Sturmian bounds for HeH₉¹⁰⁺ as an octagonal umbrella

Nucleus 1 (charge 2) is at (0,0,0); nuclei 2–9 (charge 1) are at height z = −1, 2.6 from the z axis, at azimuths 0°, 45°, …, 315°; nucleus 10 (charge 1) is at (0,0,1.6). They are held fixed. An electron in ℝ³, at distances r₁, …, r₁₀ from them, has H = −½Δ − 2/r₁ − 1/r₂ − … − 1/r₁₀ in atomic units. We enclose its ground energy E.

Bounds are rounded outwards (lower ones down, upper ones up), and the ratios Mv/v up for E's lower bound and down for its upper one. Gaps and percentages of −E come from the printed bounds.

The point group C₈v makes the sites within {2–9} equivalent. The table gives the distances Rᵢⱼ, the potential of the other charges Zⱼ, and ⟨H⟩ (rounded up) in each nucleus's own 1s orbital. Distances, overlaps and matrices are shown rounded, but used unrounded.
site | to 1 | to 2–9 | to 10 | Σ Zⱼ/Rᵢⱼ | 1s energy
1 | – | 2.79 (×8) | 1.6 | 3.50 | −5.49
2 | 2.79 | 1.99 (×2), 3.68 (×2), 4.80 (×2), 5.2 | 3.68 | 3.15 | −3.57
10 | 1.6 | 3.68 (×8) | – | 3.43 | −3.78
Site 1 gives E ≤ −5.49, and merging all 11 units of charge gives E ≥ −60.5.

In the inner product of −½Δ + k²/2, k/rᵢ = Σₙ Pᵢₙ/n, where Pᵢₙ projects on the n² Sturmians of shell n about site i (hydrogen orbitals, all with exponent k). So H ≥ −k²/2 exactly when K = Σ ZᵢPᵢₙ/n is at most k (Birman–Schwinger). Past shell N, replacing 1/n by 1/(N+1) raises K and gives a lower bound on E, while replacing it by 0 gives an upper bound. As Σₙ Pᵢₙ = 1, either leaves a finite matrix.

For N = 1, K ≤ 5.5 + ½Σ ZᵢPᵢ₁, and that sum's nonzero eigenvalues are those of Mᵢⱼ = S(Rᵢⱼ)Zⱼ, with the overlap S(R) = (1+kR)e^(−kR). For a positive v, the top one lies between the least and greatest (Mv)ᵢ/vᵢ (Collatz–Wielandt). At k = 6.6, S(1.6) = 0.00030 and the rest are under 0.0005. With v = 1 the greatest ratio is 2.001. So K ≤ 5.5 + 2.001/2 ≤ 6.6, and E ≥ −21.78.
For the upper bound, K ≥ Σ ZᵢPᵢ₁. At k = 2.05, S(1.6) = 0.161, S(1.99) = 0.086, S(2.79) = 0.022, S(3.68) = 0.0045, S(4.80) = 0.00057 and the rest are under 0.0005. Here are M, with its columns summed over equivalent sites, and a v:
M | 1 | 2–9 | 10 | v | Mv/v
1 | 2 | 0.178 | 0.161 | 20 | 2.057
2 | 0.044 | 1.182 | 0.005 | 1 | 2.098
10 | 0.322 | 0.036 | 1 | 6 | 2.079
So K reaches 2.057 ≥ 2.05, and E ≤ −2.10125.

More shells, with k tuned, give these bounds in interval arithmetic. Only functions invariant under C₈v are needed, as the ground state is positive.
N | functions | tail 11/(N+1) | lower | upper | gap/(−E) | time
1 | 3 | 11/2 | −21.2 | −2.1 | 349% | 20 ms
2 | 10 | 11/3 | −12.6 | −2.4 | 186% | 10 ms
3 | 22 | 11/4 | −9.05 | −3.07 | 109% | 20 ms
4 | 40 | 11/5 | −7.31 | −3.75 | 65% | 20 ms
6 | 98 | 11/7 | −5.93 | −4.91 | 19% | 30 ms
8 | 192 | 11/9 | −5.66 | −5.30 | 6.6% | 60 ms
12 | 540 | 11/13 | −5.55 | −5.43 | 2.2% | 0.3 s
16 | 1160 | 11/17 | −5.517 | −5.470 | 0.86% | 1.5 s
19 | 1854 | 11/20 | −5.510 | −5.480 | 0.55% | 4.5 s
From N = 12 to 19 the gap falls like N^−3.0. At N = 19 the printed upper bound still doesn't beat site 1's single orbital, −5.49. An uncertified Ritz calculation in 475 Gaussians gives −5.498.

A cut only misprices the weight beyond it. Here, uncertified, are the N = 19 trial state's weights ⟨Pᵢₙ⟩ in percent, the Gaussians' ⟨1/rᵢ⟩ = −∂E/∂Zᵢ, and the same derivative of the N = 2 lower bound.
site | n=1 | 2 | 3 | 4 | 5 | 6 | 7 | 8 | n>8 | ⟨1/rᵢ⟩ | at N=2
1 | 76.4 | 20.6 | 2.6 | 0.3 | 0.1 | <0.1 | <0.1 | <0.1 | <0.1 | 2.00 | 5.00
2 | <0.1 | 0.2 | 1.5 | 7.1 | 19.3 | 28.0 | 19.3 | 7.4 | 17.2 | 0.359 | 1.67
10 | 1.6 | 8.5 | 26.1 | 34.8 | 16.6 | 4.0 | 2.3 | 1.6 | 4.5 | 0.630 | 1.67
So ⟨−½Δ⟩ ≈ −5.498 + 2×2.00 + 8×0.359 + 0.630 ≈ 2.0. Cutting only some sites from 12 shells to 2 drops the lower bound from −5.541 to −11.56 for {2–9} (110% of −E), −5.762 for {10} (4.0%) and −5.543 for {1} (0.036%).

Multiplying every length by t, at N = 12, with the nuclear repulsion U ≥ 17.79/t:
t | E | gap/(−E) | E + U at least
0.25 | [−14.8756, −14.8675] | 0.054% | 56.2
0.5 | [−8.916, −8.894] | 0.25% | 26.6
0.75 | [−6.677, −6.624] | 0.80% | 17.0
1 | [−5.55, −5.43] | 2.2% | 12.2
1.25 | [−4.88, −4.70] | 3.8% | 9.35
1.5 | [−4.45, −4.18] | 6.5% | 7.41
2 | [−3.98, −3.49] | 14% | 4.91
E rises with t (Lieb–Simon), so each row's lower bound holds out to the next, starting from −60.5 at t = 0. That keeps E + U above He⁺'s −2 for all t ≤ 2.